Relaxation rate of a birth–death process with division

A count n = 0, 1, 2, … rises by one at rate b(n) = 6 + 2n (inflow + division) and falls by one at rate d(n) = 0.25n(n − 1) + 12n²/(n² + 16) (pairwise competition + sigmoidal predation). Bound the generator's gap Δ, with no cut-off on n.

Bounds are rounded outwards (lower ones down, upper ones up), and the constant B in Hardy's inequality is rounded up. Percentages come from the printed bounds.

For any observable f, the differences f(n+1) − f(n) decay under a tridiagonal matrix whose row n is −d(n), a(n) = b(n) + d(n+1), −b(n+1). Constants drop out, so its lowest level is Δ. A positive trial vector with successive ratios v(n) gives Chen's Barta-type bound Δ ≥ inf κ(n), κ = a(n) − d(n)/v(n−1) − b(n+1)v(n).
With v = 1, κ = (n⁵ − 2n⁴ + 25n³ − 100n² + 912n − 704)/[2(n² + 2n + 17)(n² + 16)], and runs −22/17, 33/170, 0.92, 1.18, 54/41, 1.49, …. Its least value is at n = 0, and gives no bound.

From π(n+1)/π(n) = b(n)/d(n+1), the equilibrium π runs 0.0021, 0.018, 0.050, 0.086, 0.115, 0.131, 0.132, 0.122, 0.103, 0.081, 0.059, 0.040, 0.026, 0.016, 0.0088, 0.0047, 0.0024, …, with median 6. Hardy's inequality gives Δ ≥ 1/(4B), where B is the largest product of a tail's probability and the resistance Σ1/(πb) between it and the median. From the unrounded π, the largest on each side are 0.1568 × 2.065 for n ≤ 3 and 0.2400 × 1.270 for n ≥ 9. So Δ ≥ 1/(4 × 0.324) ≥ 0.771.

To force κ ≥ x, take p(n) = b(n+1)v(n) from the pivots p(n) = a(n) − x − b(n)d(n)/p(n−1). Long values of b, d and a are shown to five digits, but used unrounded:
n | b | d | a | p at x = 1.97, rounded down | at 1.99, up
0 | 6 | 0 | 114/17 | 4.735 | 4.716
1 | 8 | 12/17 | 10.9 | 7.737 | 7.713
2 | 10 | 2.9 | 15.82 | 10.1 | 10.08
3 | 12 | 5.82 | 21 | 12.11 | 12.09
4 | 14 | 9 | 1079/41 | 13.94 | 13.91
5 | 16 | 505/41 | 827/26 | 15.7 | 15.65
6 | 18 | 411/26 | 4881/130 | 17.45 | 17.38
7 | 20 | 2541/130 | 43.6 | 19.22 | 19.12
8 | 22 | 23.6 | 4852/97 | 21.03 | 20.88
9 | 24 | 2718/97 | 3297/58 | 22.89 | 22.65
10 | 26 | 1905/58 | 64.099 | 24.82 | 24.41
11 | 28 | 38.099 | 71.8 | 26.85 | 26.11
12 | 30 | 43.8 | 79.962 | 29.05 | 27.65
13 | 32 | 9243/185 | 9391/106 | 31.58 | 28.79
14 | 34 | 5999/106 | 97.703 | 34.8 | 28.88
15 | 36 | 63.703 | 1824/17 | 39.42 | 25.9
16 | 38 | 1212/17 | 117.37 | – | 10.78
17 | 40 | 79.370 | 127.94 | – | −168.5
As p(15) ≥ b(16), continue with v = 1. Then κ(16 + j) − 1.97 ≥ (50j⁵ + 3703j⁴ + 109848j³ + 1621395j² + 11846624j + 34066480)/[100(j² + 32j + 272)(j² + 34j + 305)] ≥ 0, so Δ ≥ 1.97. The pivot −168.5 shows that a finite block has a level at or below 1.99, so Δ ≤ 1.99.

The same two tests, with x optimized:
pivots kept | tail v | Δ ≥ | Δ ≤ | width over the best upper bound | seconds
3 | 1 | 0.691 | 4.98 | 217% | 0.2
7 | 1 | 1.39 | 3.10 | 86% | 0.2
10 | 1 | 1.76 | 2.38 | 31% | 0.2
14 | 1 | 1.960 | 2.037 | 3.9% | 0.2
17 | 1 | 1.9775 | 1.9870 | 0.48% | 0.2
21 | 1 | 1.97926 | 1.97955 | 0.015% | 0.2
24 | 1 | 1.97930 | 1.97932 | 0.0010% | 0.2

So 1.97930 ≤ Δ ≤ 1.97932, a width of 0.0010% of the upper bound. Hardy reaches 39% of that bound. The test function n has ⟨b⟩/Var n ≈ 19.0/8.82, about 1.09 times that bound (uncertified).